Lattice gas on a chain with the infinite-range repulsion 256(3/4)ʳ, altered at short range

Each site of an infinite chain holds at most one classical particle, and every pair at distance r costs V(r) = 256(3/4)ʳ, except that V(1) = 126. Bound the least energy per site, E₀, over all configurations of density θ = 1/3, 3/8, 5/11 or 1/2.

Bounds, including those on the terms of a sum, are rounded outwards (lower ones down, upper ones up) after allowing for numerical error, so even a round value can move by one in the last place. Gaps come from the printed bounds.

Number the particles along the chain. The distance from one to its k-th successor is an integer with mean k/θ. If a potential U is convex, Jensen's inequality says that it costs least when that distance takes only the two nearest integers. Summing over k gives Hubbard's lower bound.

Here V = 126, 144, 108, 81, 243/4, 729/16, … is not convex, as its second difference is −54 at r = 2. The greatest convex U below V differs from it in U(2) = 1755/16, U(3) = 747/8 and U(4) = 1233/16.

Another bound treats distances below R exactly, by a linear program over the frequencies of R-site windows. The positive tail can be dropped, or kept as a convex potential by extending it linearly inwards. For R = 2 the extension is 180 at r = 1, which leaves −54 for the windows. Hubbard's bound on the convex part is then added to theirs.

At θ = 1/3, k = 1 costs at least U(3) = 93.375 per particle. Each further step in k adds 3 to the distances, and all those terms add at least 78.810. The sum, times θ, gives E₀ ≥ 57.395. The most even pattern, 100 repeated, has E ≤ 62.271. Repeating 110000 does better, with E ≤ 58.722. So Hubbard's bound leaves a gap of 2.3% of that energy. The table gives the lower bounds from windows, with their gaps.

R | tail dropped | tail kept
2 | 0 (100%) | 44.270 (25%)
6 | 31.125 (47%) | 57.395 (2.3%)
8 | 45.500 (23%) | 57.751 (1.7%)
10 | 51.399 (12%) | 58.485 (0.40%)

So 58.485 ≤ E₀ ≤ 58.722.

At θ = 3/8, k = 1 to 3 cost at least (U(2) + 2U(3))/3 = 98.8125, (2U(5) + U(6))/3 = 55.6875 and U(8) ≥ 25.6289 per particle. Each further 3 in k adds 8 to the distances, and all those terms add at least 22.3965. The sum, times θ, gives E₀ ≥ 75.947. The most even pattern, 10100100 repeated, has E ≤ 83.893. Repeating 1100011000110000 does better, with E ≤ 77.968. So Hubbard's bound leaves a gap of 2.6%.

R | tail dropped | tail kept
2 | 0 (100%) | 63.642 (18%)
6 | 46.054 (41%) | 76.439 (2.0%)
8 | 61.365 (21%) | 77.462 (0.65%)
10 | 67.462 (13%) | 77.662 (0.39%)

So 77.662 ≤ E₀ ≤ 77.968.

At θ = 5/11, k = 1 to 5 cost at least (4U(2) + U(3))/5 = 106.425, (3U(4) + 2U(5))/5 ≥ 70.537, (2U(6) + 3U(7))/5 ≥ 38.728, (U(8) + 4U(9))/5 ≥ 20.503 and U(11) ≥ 10.812 per particle. Each further 5 in k adds 11 to the distances, and all those terms add at least 12.336. The sum, times θ, gives E₀ ≥ 117.88. The most even pattern, 10101010100 repeated, has E ≤ 132.77. Domains that repeat 110011000 on 9/22 and 1100110011000 on 13/22 of the chain do better, with E ≤ 122.80. So Hubbard's bound leaves a gap of 4.0%.

R | tail dropped | tail kept
2 | 0 (100%) | 108.21 (12%)
6 | 77.79 (37%) | 121.71 (0.89%)
8 | 97.84 (20%) | 122.34 (0.37%)
10 | 108.80 (11%) | 122.39 (0.33%)

So 122.39 ≤ E₀ ≤ 122.80.

At θ = 1/2, k = 1 costs at least U(2) ≥ 109.68 per particle. Each further step in k adds 2 to the distances, and all those terms add at least 181.20. The sum, times θ, gives E₀ ≥ 145.44. The most even pattern, 10 repeated, has E ≤ 164.58. Repeating 1100 does better, with E ≤ 152.47. So Hubbard's bound leaves a gap of 4.6%.

R | tail dropped | tail kept
2 | 0 (100%) | 137.57 (9.8%)
6 | 99.75 (35%) | 151.82 (0.43%)
8 | 122.73 (20%) | 152.02 (0.30%)
10 | 137.01 (10%) | 152.32 (0.098%)

So 152.32 ≤ E₀ ≤ 152.47.

The linear programs took 0.6 s.